Magnetization curves of an Ising model on the hcp lattice, with J₁, J₁′, J₂, J₄ and J₄′

The infinite hcp lattice consists of the integer points (x, y, z) with x − y ≡ 0 mod 3 for even z and x − y ≡ 1 mod 3 for odd z, with metric R² = x² + xy + y² + 2z². Each site has a spin σ = ±1, and H = Σ J σᵢσⱼ, counting each pair once, with couplings labelled by symmetry class.

class | R² | example | pairs per site
1 | 3 | (0,0,0) to (1,1,0), Δz = 0 | 3
1′ | 3 | (0,0,0) to (1,0,1), Δz = ±1 | 3
2 | 6 | (0,0,0) to (0,2,1) | 3
4 | 9 | (0,0,0) to (2,1,1), Δz = ±1 | 6
4′ | 9 | (0,0,0) to (3,0,0), Δz = 0 | 3

Bound the least energy per site E₀ at each magnetization M from 0 to 1, for (J₁, J₁′, J₂, J₄, J₄′) = (3, 2, −1, 1, 2), (3, 2, 1, −1, 1), (20, −17, 9, 6, −10) and (8, 7, −1, 2, −2).

With spatial averages M = ⟨σ⟩ and C = ⟨σᵢσⱼ⟩, the energy per site is E = 3J₁C₁ + 3J₁′C₁′ + 3J₂C₂ + 6J₄C₄ + 3J₄′C₄′. An inequality that holds in every state of a small cluster can be averaged over all the cluster's symmetry images. That makes it a linear constraint on these moments in any configuration, periodic or not. Below, a, b, c, … are the values on a cluster's sites, in order, and brackets give the classes of their pairs. Coexisting domains of two structures attain the chord between their points (M, E). Kanamori's method proves a chord to be E₀ by writing E minus the chord as a sum of nonnegative terms.

For (3, 2, −1, 1, 2), E = 9C₁ + 6C₁′ − 3C₂ + 6C₄ + 6C₄′. A search of periodic cells suggests these structures, with moments (M, C₁, C₁′, C₂, C₄, C₄′):
I: σ = −1 only where x + y ≡ 0 mod 2 (4-site cell, B19 order); (0, −1/3, −1/3, 1, −1/3, −1/3); E = −12
II: σ = −1 only at (0,0,0), (0,2,1), with periods (0,0,2), (2,2,0), (−2,4,0) (8-site cell, D0₁₉ order); (1/2, 0, 0, 1, 0, 0); E = −3
III: σ = +1 everywhere; (1, 1, 1, 1, 1, 1); E = 24

On the right triangle a (0,0,0), b (1,1,0), c (0,2,1) [ab in class 1; bc in 1′; ac in 2], ⟨(b+c−a)²⟩ = 3 − 2C₁ + 2C₁′ − 2C₂ ≥ 1, as the sum is odd, so L₁ = 1 − C₁ + C₁′ − C₂ ≥ 0.
On the right triangle a (0,0,0), b (3,0,0), c (1,0,1) [ac in 1′; bc in 2; ab in 4′], (a+b−c)² ≥ 1 gives L₂ = 1 − C₁′ − C₂ + C₄′ ≥ 0.
On the tetrahedron a (0,0,0), b (0,3,0), c (1,0,1), d (−1,1,1) [cd in 1; ac, ad in 1′; bc, bd in 4; ab in 4′], ⟨(a+b+c+d−1)²⟩ = 5 − 8M + 2C₁ + 4C₁′ + 4C₄ + 2C₄′ ≥ 1, so L₃ = 2 − 4M + C₁ + 2C₁′ + 2C₄ + C₄′ ≥ 0.
On the rhombus a (2,−1,0), b (0,0,0), c (3,0,0), d (1,1,0) [ab, ac, ad, bd, cd in 1; bc in 4′], ⟨(a+b+c+d−1)²⟩ = 5 − 8M + 10C₁ + 2C₄′ ≥ 1, so L₄ = 2 − 4M + 5C₁ + C₄′ ≥ 0.
Chord I–II is exact, as E − (18M − 12) = (3/2)L₁ + (3/2)L₂ + 3L₃ + (3/2)L₄ ≥ 0.
On (0,0,0), (3,0,0) [in class 4′], L₅ = ⟨(1−a)(1−b)⟩ = 1 − 2M + C₄′ ≥ 0.
On (0,0,0), (2,1,1) [in class 4], L₆ = ⟨(1−a)(1−b)⟩ = 1 − 2M + C₄ ≥ 0.
On (0,0,0), (1,0,1) [in class 1′], L₇ = ⟨(1−a)(1−b)⟩ = 1 − 2M + C₁′ ≥ 0.
On (0,0,0), (1,1,0) [in class 1], L₈ = ⟨(1−a)(1−b)⟩ = 1 − 2M + C₁ ≥ 0.
Chord II–III is exact, as E − (54M − 30) = 6L₅ + 6L₆ + 6L₇ + 9L₈ + 3(1 − C₂) ≥ 0.

So in a field, with energy E − hM, M = 0 for 0 < h < 18, M = 1/2 for 18 < h < 54 and M = 1 for h > 54. A linear program at fixed M also bounds E₀, starting from the range that the one-site moment leaves each term alone (Fréchet's inequalities). The table gives its bound at the M of I and II as larger clusters are admitted, and the worst gap there, relative to the 12 by which I beats a random arrangement with the same M, which has E = 0.

M | 0 | 1/2 | gap
each term alone (Fréchet) | −30 | −3 | 150%
plus L on ≤ 3 sites | −30 | −3 | 150%
plus L on ≤ 4 sites | −12 | −3 | 0

For (3, 2, 1, −1, 1), E = 9C₁ + 6C₁′ + 3C₂ − 6C₄ + 3C₄′. The candidates are:
IV: σ = −1 only where x + y + z ≡ 0 mod 2 (4-site cell); (0, −1/3, 1/3, −1, 1/3, −1/3); E = −7
V: σ = −1 only where x − y ≡ 0, 4 mod 9 (6-site cell); (1/3, 1/9, −1/3, 1/9, 5/9, −1/3); E = −5
VI: σ = −1 only where 4x − y ≡ 0, 7 mod 18 (12-site cell); (2/3, 1/3, 1/3, 1/3, 2/3, 1/3); E = 3
III: M = 1, E = 15

On (0,0,0), (3,0,0), (0,3,0) [all pairs in class 4′], (a+b+c)² ≥ 1 gives L₉ = 1 + 3C₄′ ≥ 0.
On (0,0,0), (−1,2,0), (2,1,1) [ab in 1; ac, bc in 4], (a+b−c)² ≥ 1 gives L₁₀ = 1 + C₁ − 2C₄ ≥ 0.
On the regular octahedron a (0,0,0), b (1,1,0), c (−1,2,0), d (1,0,1), e (−1,1,1), f (0,2,1) [ab, ac, bc, de, df, ef in 1; ad, ae, bd, bf, ce, cf in 1′; af, be, cd in 2], ⟨(a+b+c+d+e+f−1)²⟩ = 7 − 12M + 12C₁ + 12C₁′ + 6C₂ ≥ 1, so L₁₁ = 1 − 2M + 2C₁ + 2C₁′ + C₂ ≥ 0.
Chord IV–V is exact, as E − (6M − 7) = L₉ + 3L₁₀ + 3L₁₁ ≥ 0.
On the sites of L₁₁, ⟨(a+b+c+d+e+f−3)²⟩ = 15 − 36M + 12C₁ + 12C₁′ + 6C₂ ≥ 1, so L₁₂ = 7 − 18M + 6C₁ + 6C₁′ + 3C₂ ≥ 0.
Chord V–VI is exact, as E − (24M − 13) = 3L₅ + 3L₁₀ + L₁₂ ≥ 0.
On (0,0,0), (0,2,1) [in class 2], L₁₃ = ⟨(1−a)(1−b)⟩ = 1 − 2M + C₂ ≥ 0.
Chord VI–III is exact, as E − (36M − 21) = 3L₅ + 6L₇ + 6L₈ + 3L₁₀ + 3L₁₃ ≥ 0.
So M = 0 for 0 < h < 6, M = 1/3 for 6 < h < 24, M = 2/3 for 24 < h < 36 and M = 1 for h > 36. At M = 0 the linear program's bound, with Fréchet's inequalities always kept, drops from −7 to −9 without L₉, −11 without L₁₀ and −11 without L₁₁. No other single L matters there.

For (20, −17, 9, 6, −10), E = 60C₁ − 51C₁′ + 27C₂ + 36C₄ − 30C₄′. The candidates are:
VII: σ = −1 only where y ≡ 0, 1 mod 4 (8-site cell); (0, −1/3, 1/3, −1/3, −1/3, 1/3); E = −68
VIII: σ = −1 only where y ≡ 0 mod 3 (6-site cell); (1/3, −1/3, 1/9, 1/9, 1/9, 1); E = −146/3
IX: σ = −1 only where x + y + 4z ≡ 0, 3 mod 8 (16-site cell); (1/2, 0, 1/3, 0, 1/6, 2/3); E = −31
III: M = 1, E = 42

On the sites of L₂, (b+c−a)² ≥ 1 gives L₁₄ = 1 − C₁′ + C₂ − C₄′ ≥ 0.
On (0,0,0), (1,1,0), (−1,2,0) [all pairs in class 1], (a+b+c)² ≥ 1 gives L₁₅ = 1 + 3C₁ ≥ 0.
On the sites of L₃, ⟨(b+c+d−a−1)²⟩ = 5 − 4M + 2C₁ − 4C₁′ + 4C₄ − 2C₄′ ≥ 1, so L₁₆ = 2 − 2M + C₁ − 2C₁′ + 2C₄ − C₄′ ≥ 0.
On the regular tetrahedron a (2,−1,0), b (0,0,0), c (1,1,0), d (1,0,1) [ab, ac, bc in 1; ad, bd, cd in 1′], ⟨(a+b+c−d−1)²⟩ = 5 − 4M + 6C₁ − 6C₁′ ≥ 1, so L₁₇ = 2 − 2M + 3C₁ − 3C₁′ ≥ 0.
On a (0,0,0), b (−2,1,0), c (1,1,0), d (−1,2,0), e (0,3,0), f (1,0,1), g (0,2,1), add these lines, whose means follow the arrows:
  −(b + d + e + f) → −4M
  ab + bd + ce + de − ac → 3C₁
  −(cg + eg) → −2C₁′
  ag + df → 2C₂
  bf + bg + ef → 3C₄
  −(ae + bc) → −2C₄′
Over 2⁷ states the least sum is −4, so L₁₈ = 4 − 4M + 3C₁ − 2C₁′ + 2C₂ + 3C₄ − 2C₄′ ≥ 0.
Chord VII–VIII is exact, as E − (58M − 68) = 7L₁₄ + 3L₁₅ + 3L₁₆ + 6L₁₇ + 10L₁₈ ≥ 0.
On a (2,−1,0), b (0,0,0), c (1,1,0), d (2,1,1), e (0,2,1) [ab, ac, bc, de in 1; cd, ce in 1′; ad, be in 2; ae, bd in 4], ⟨(a+b+c+d+e−2)²⟩ = 9 − 20M + 8C₁ + 4C₁′ + 4C₂ + 4C₄ ≥ 1, so L₁₉ = 2 − 5M + 2C₁ + C₁′ + C₂ + C₄ ≥ 0.
Chord VIII–IX is exact, as E − (106M − 84) = 9L₈ + 17L₁₄ + 13L₁₆ + 6L₁₇ + 10L₁₉ ≥ 0.
Chord IX–III is exact, as E − (146M − 104) = 39L₈ + 15L₁₃ + 12L₁₄ + 18L₁₆ + L₁₇ ≥ 0.
So M = 0 for 0 < h < 58, M = 1/3 for 58 < h < 106, M = 1/2 for 106 < h < 146 and M = 1 for h > 146. At M = 0 the linear program's bound drops from −68 to −76 without L₁₄, −70 without L₁₅, −70 without L₁₆, −74 without L₁₇ and −78 without L₁₈. No other single L matters there.

For (8, 7, −1, 2, −2), E = 24C₁ + 21C₁′ − 3C₂ + 12C₄ − 6C₄′. The candidates are:
I: M = 0, E = −20
VIII: M = 1/3, E = −32/3
II: M = 1/2, E = −3
X: σ = −1 only where 2x + 3z ≡ 1 mod 6 (6-site cell); (2/3, 1/3, 1/3, 1/3, 1/3, 1); E = 12
III: M = 1, E = 48

On the sites of L₁₇, ⟨(a+b+c+d−1)²⟩ = 5 − 8M + 6C₁ + 6C₁′ ≥ 1, so L₂₀ = 2 − 4M + 3C₁ + 3C₁′ ≥ 0.
On a (2,−1,0), b (0,0,0), c (1,1,0), d (0,3,0), e (1,0,1), f (−1,1,1), g (2,1,1), k (0,2,1), add:
  −(a + b + c + f + g + k) − 2e → −8M
  ab + ac + bc + ef + eg + ek + fk → 7C₁
  ae + be + ce + cg + ck + dk → 6C₁′
  −dg → −C₂
  af + ak + bg + df → 4C₄
  −(bd + fg) → −2C₄′
Over 2⁸ states the least sum is −6, so L₂₁ = 6 − 8M + 7C₁ + 6C₁′ − C₂ + 4C₄ − 2C₄′ ≥ 0.
Chord I–VIII is exact, as E − (28M − 20) = L₂₀ + 3L₂₁ ≥ 0.
On (0,0,0), (3,0,0), (0,2,1) [ac in 2; bc in 4; ab in 4′], (b+c−a)² ≥ 1 gives L₂₂ = 1 − C₂ + C₄ − C₄′ ≥ 0.
On the tetrahedron a (0,0,0), b (1,1,0), c (−1,2,0), d (0,−1,1) [ab, ac, bc in 1; ad in 1′; bd, cd in 4], ⟨(a+b+c+d−1)²⟩ = 5 − 8M + 6C₁ + 2C₁′ + 4C₄ ≥ 1, so L₂₃ = 2 − 4M + 3C₁ + C₁′ + 2C₄ ≥ 0.
On a (0,0,0), b (1,1,0), c (1,0,1), d (2,1,1), e (0,2,1) [ab, cd, ce, de in 1; ac, bc, bd, be in 1′; ae in 2; ad in 4], ⟨(a+b+c+d+e−2)²⟩ = 9 − 20M + 8C₁ + 8C₁′ + 2C₂ + 2C₄ ≥ 1, so L₂₄ = 4 − 10M + 4C₁ + 4C₁′ + C₂ + C₄ ≥ 0.
Chord VIII–II is exact, as E − (46M − 26) = (5/2)L₂₀ + 6L₂₂ + (3/2)L₂₃ + 3L₂₄ ≥ 0.
On a (0,0,0), b (1,1,0), c (−1,2,0), d (1,0,1), e (2,1,1), f (0,2,1) [ab, ac, bc, de, df, ef in 1; ad, bd, be, bf, cf in 1′; af, cd in 2; ae, ce in 4], ⟨(a+b+c+d+e+f−3)²⟩ = 15 − 36M + 12C₁ + 10C₁′ + 4C₂ + 4C₄ ≥ 1, so L₂₅ = 7 − 18M + 6C₁ + 5C₁′ + 2C₂ + 2C₄ ≥ 0.
Chord II–X is exact, as E − (90M − 48) = 3L₆ + (27/2)L₇ + 15L₈ + 6L₂₂ + (3/2)L₂₅ ≥ 0.
Chord X–III is exact, as E − (108M − 60) = 9L₆ + 21L₇ + 24L₈ + 3L₂₂ + 3(1 − C₄′) ≥ 0.
So M = 0 for 0 < h < 28, M = 1/3 for 28 < h < 46, M = 1/2 for 46 < h < 90, M = 2/3 for 90 < h < 108 and M = 1 for h > 108. At M = 0 the linear program's bound drops from −20 to −62/3 without L₂₀ and −45/2 without L₂₁. No other single L matters there.

The searches whose results were kept took 0.4 s, with candidate clusters and inequalities already listed.